A Delsarte–Yudin test of the axes through an eigenspace embedding of the second subconstituent of the Hoffman–Singleton graph as a ground state of 1/r³ on ℝP¹³

N = 42 undirected axes in ℝ¹⁴ act as classical particles. Two at an angle θ have the distance r = sin θ. The energy E sums 1/r³ over all 861 pairs, and E₀ is its minimum. The candidate is the axes through the vertices of the second subconstituent of the Hoffman–Singleton graph, which is distance-regular with intersection array {6, 5, 1; 1, 1, 6}, projected on the eigenspace −3 of its adjacency matrix and normalized.

Bounds are rounded outwards (lower ones down, upper ones up). Unlike other decimals, differences from a bound (also as percentages) use its printed value.

A vertex has 6, 30, 5 others at graph distances 1, 2, 3. The eigenvalue equation for the inner products t_i at distance i reads 6t₁ = −3, 1 + 5t₂ = −3t₁, t₁ + 4t₂ + t₃ = −3t₂, so they are −1/2, 1/10, −1/5. Their squares sum to 3 over all vertices, which confirms the dimension 42/3 = 14. For axes these inner products are squared.

With t = cos²θ, a pair has f(t) = 1/(1 − t)^(3/2). The zonal polynomials of ℝP¹³ are P₁ = (14t − 1)/13, P₂ = (96t² − 32t + 1)/65, P₃ = (528t³ − 360t² + 54t − 1)/221, P₄ = (18304t⁴ − 19712t³ + 6160t² − 560t + 7)/4199, P₅ = (36608t⁵ − 54912t⁴ + 27456t³ − 5280t² + 330t − 3)/4199, … Decimals are calculated from unrounded values, and then rounded.
t | partners n | f | P₁ | P₂ | P₃ | P₄ | P₅
1/100 | 30 | 1.01519 | −43/650 | 431/40625 | −0.0022420 | 0.00047546 | −4.7890×10⁻⁵
1/25 | 5 | 1.063147 | −11/325 | −79/40625 | 9653/3453125 | −0.0016096 | 0.00080313
1/4 | 6 | 1.539601 | 5/26 | −1/65 | −7/884 | 31/8398 | −1/16796
So E/N = ½ Σ n f = 22.5045. The candidate's structure factors S_k = 1 + Σ n P_k are S₁ = 0, S₂ = 9882/8125, S₃ = 124203/138125, S₄ = 1.0284, S₅ = 1.0022, so it's a 1-design. Any configuration's S_k are sums of squares, and for h = Σ c_k P_k,
2E/N = 42c₀ − h(1) + Σ n (f − h) + Σ_(k≥1) c_k S_k.
A bound needs h ≤ f and c₁, c₂, … ≥ 0.

Interpolating f at its own 1/100, 1/100, 1/25, 1/25, 1/4, 1/4 gives Newton coefficients 1.01519, 1.538166, 2.013212, 2.452911, 3.787051, 5.6579, and h = 1.145916 + 2.451717 P₁ + 3.665663 P₂ + 3.799004 P₃ + 2.361395 P₄ + 0.6489708 P₅. It proves E₀/N ≥ 17.027, and misses the candidate by (c₂S₂ + c₃S₃ + c₄S₄ + c₅S₅)/2 ≈ 5.48.

With S₁ = 0 the 41 partners have the mean t = 2/41, so Jensen's inequality suggests a tangent there. At t = 2/41, f = 1.077901 and f′ = 1.699767, so the tangent is h = 1.116397 + 1.578355 P₁. The slack f − h = (t − 2/41)² f⁽²⁾(ξ)/2 is nonnegative, like every derivative of f. Hence E₀/N ≥ (42c₀ − h(1))/2 ≈ (42 × 1.116397 − 2.694752)/2, and
22.096 ≤ E₀/N ≤ 22.505.

These bounds differ by 0.409, which is 41% of the 1.00 saved over random positions. Of the slack, 11.8% comes from t = 1/100, 0.1% from t = 1/25 and 88.1% from t = 1/4. The candidate is not a ground state: numerical descent reaches a verified E/N ≤ 22.112, which is below the candidate's E/N by 0.393, or 96% of the gap. So 22.096 ≤ E₀/N ≤ 22.112.